Replacing the long-range repulsion in a nine-dot piece of the triangular lattice by a short-range lower bound

The dots, with one orbital each, lie on a triangular grid:

 1   2   3
   4       5   6
 7   8   9

The 11 nearest-neighbour bonds are 1–2–3, 5–6, 7–8–9, 1–4, 2–4, 3–5, 4–7, 4–8 and 5–9. The Hamiltonian is H = −t Σ hᵢⱼ + U Σ nᵢ↑nᵢ↓ + Σ Vᵢⱼnᵢnⱼ, where hᵢⱼ = Σσ (c†ᵢσ cⱼσ + h.c.) hops along a bond. Here t = 1 and U = 12, so energies are in units of t. The last sum has each pair of dots once. At r spacings apart, Vᵢⱼ is 4/r rounded to 0.01.

E₀ is the lowest energy of this finite extended Hubbard model with three electrons. How much of the repulsion can a short-range model keep, while staying below it as an operator?

Bounds are rounded outwards (lower ones down, upper ones up), and the uniform repulsion W is rounded down. Errors come from the printed numbers.

Up to one-body terms the repulsion is ½Σᵢⱼ Vᵢⱼnᵢnⱼ, with Vᵢᵢ = U. Its rows for inequivalent dots are:
dot 1: 12.00, 4.00, 2.00, 4.00, 1.51, 1.11, 2.31, 2.00, 1.51
dot 2: 4.00, 12.00, 4.00, 4.00, 2.31, 1.51, 2.00, 2.31, 2.00
dot 3: 2.00, 4.00, 12.00, 2.31, 4.00, 2.31, 1.51, 2.00, 2.31
dot 4: 4.00, 4.00, 2.31, 12.00, 2.00, 1.33, 4.00, 4.00, 2.31
dot 5: 1.51, 2.31, 4.00, 2.00, 12.00, 4.00, 1.51, 2.31, 4.00
dot 6: 1.11, 1.51, 2.31, 1.33, 4.00, 12.00, 1.11, 1.51, 2.31

Put xᵢ = nᵢ − ρᵢ, with ρ = (0.41, 0.36, 0.11, 0.31, 0.32, 0.61, 0.41, 0.36, 0.11) rounded from the symmetry-averaged density of H's numerical ground state, so that Σxᵢ = 0; all eigenvalues below are on such neutral vectors. If V − W is positive semidefinite on them, dropping ½x·(V − W)x can only lower the energy. This is Onsager's argument, and it leaves the repulsion W and a one-body potential. The simpler model's ground state, tried in the full H, also gives an upper bound. A uniform on-site W can be as large as V's least eigenvalue, 6.555, whose charge pattern is (0.02, 0.37, −0.39, −0.37, 0.52, −0.15, 0.02, 0.37, −0.39). With W = 6.55, the dropped term's mean in H's numerical ground state is spread over V's eigenvectors as follows.

eigenvalue v | ⟨x²⟩ along it | ½(v − 6.55)⟨x²⟩
6.555 | 0.2644 | 0.001
7.096 | 0.3204 | 0.087
7.314 | 0.2909 | 0.111
7.811 | 0.3891 | 0.245
9.200 | 0.2037 | 0.270
9.914 | 0.2255 | 0.379
12.774 | 0.0950 | 0.296
15.025 | 0.0574 | 0.243

A small semidefinite program then chooses, for each of two ranges, a W that is positive semidefinite on neutral vectors and makes that mean nearly least, and V − W ⪰ 0 is checked exactly after rounding. The table has one entry of each symmetry class where some W isn't 0.

dot or pair | V | W on-site | W up to one bond
1 | 12.00 | 7.99 | 9.34
2 | 12.00 | 6.50 | 9.35
3 | 12.00 | 7.08 | 8.97
4 | 12.00 | 6.48 | 8.50
5 | 12.00 | 5.33 | 7.78
6 | 12.00 | 9.59 | 9.53
1–2 | 4.00 | 0 | 1.67
1–4 | 4.00 | 0 | 1.20
2–3 | 4.00 | 0 | 1.52
2–4 | 4.00 | 0 | 1.16
3–5 | 4.00 | 0 | 0.82
5–6 | 4.00 | 0 | 0.80

Each interacting model's energy is certified by Cholesky factorization in every spin sector, in about 0.04 s. The best determinant found gives 0.497, which is 0.254 above the last row's upper bound. Errors are measured from that bound, as shares of this correlation energy.

W | largest eigenvalue of V − W | dropped term's mean in H's state | Σ⟨nᵢ↑nᵢ↓⟩ in the simpler model | E₀ ≥ | E₀ ≤ | lower bound's error
none (Hartree) | 15.03 | 7.680 | 0.55 | −11.276 | 8.672 | 4535%
uniform on-site | 8.48 | 1.632 | 0.03 | −1.735 | 0.773 | 779%
on-site | 7.98 | 1.016 | 0.03 | −1.061 | 0.740 | 513%
up to one bond | 4.38 | 0.314 | 0.02 | −0.102 | 0.281 | 136%
all of V | 0.00 | 0.000 | 0.02 | 0.242 | 0.243 | –

Cutting V off in the fluctuations x, while keeping the one-body potential, isn't safe. Taking U alone or U and the bonds' Vᵢⱼ as W leaves least eigenvalues of −5.45 and −4.91 in V − W, and gives energies of about 3.349 and 0.421, both above E₀.